Frustrating spins 1/2 on a butterfly with four outer sites

All 8 sites have spin s = 1/2. H = Σ J Sᵢ·Sⱼ over 13 bonds:
J = 2 on 1–3, 1–4, 2–3, 2–4
J = 1 on 1–5, 1–6, 2–7, 2–8
J = x on 1–2, 3–5, 3–7, 4–6, 4–8
As x rises from 0, bound the first point x* at which the ground state's total spin changes.

Bounds are rounded outwards (lower ones down, upper ones up), and the intercepts and slopes of the states' lines are rounded up. Percentages come from the printed bounds.

Write H = A + xB. For x ≤ 0, Lieb–Mattis applies to the sublattices {1,2} and {3…8}, of spins 2×1/2 = 1 and 6×1/2 = 3, so S = 2. Let E be the lowest energy with S = 2, and F that of the other 4 sectors. Certified diagonalization (<0.1 s) gives, at x = 0:
S | multiplets | energy ≥ | slope ⟨B⟩ ≤
0 | 14 | −4.168 | 0.168
1 | 28 | −4.331 | 0.526
2 | 20 | −4.566 | 1.001
3 | 7 | −1.638 | 0.997
4 | 1 | 2.999 | 1.251

Split B into solvable pieces, with S(…) summing spins:
  S₃·S(5,7) ≥ −(1/2)×(1 + 1) = −1; likewise S₄·S(6,8)
  S₁·S₂ ≥ −(1/2)×(1/2 + 1) = −0.75
So B ≥ −2×1 − 0.75 = −2.75. By Weyl, F ≥ −4.331 − 2.75x while E's state at x = 0 gives E ≤ −4.565 + 1.001x, so x* ≥ 0.234/3.751 ≥ 0.0623.

E and F are concave, so they lie above their chords and below their states' lines ⟨A⟩ + x⟨B⟩. The spin holds while one of E's lines is under F's chords, and has changed once one of F's lines is under E's chords. A coarse scan first finds the spin changed at x = 1, so start there.
x = 1: E ≥ −3.837 with line −4.028 + 0.192x, and F ≥ −4.121 (S = 0) with line −3.992 − 0.128x.
  −4.565 + 1.001x minus F's chord is −0.234 at 0 and 0.557 at 1, so x* ≥ 1×0.234/0.791 ≥ 0.29.
  −3.992 − 0.128x minus E's chord is 0.574 at 0 and −0.283 at 1, so x* ≤ 1×0.574/0.857 ≤ 0.67.
x = 0.5: E ≥ −4.109 with line −4.505 + 0.794x, and F ≥ −4.108 (S = 0) with line −4.138 + 0.062x.
  −4.505 + 0.794x minus F's chord is −0.174 at 0 and 0 at 0.5, so x* ≥ 0.5×0.174/0.174 ≥ 0.5000.
  −4.138 + 0.062x minus E's chord is 0.002 at 0.5 and −0.239 at 1, so x* ≤ 0.5 + 0.5×0.002/0.241 ≤ 0.5042.

So 0.5000 ≤ x* ≤ 0.5042. The width is 0.84% of the lower end, and Weyl's bound reached 12% of that end. To first order in x, S = 0 would cross at (−4.168 + 4.566)/(1.001 − 0.168) ≈ 0.478. Classical spins start to cant near 0.586. Further diagonalization finds a ground state with S = 0 at x = 0.506 and 1; S = 1 at x = 1.5, 2, 3 and 5; S = 0 at x = 10.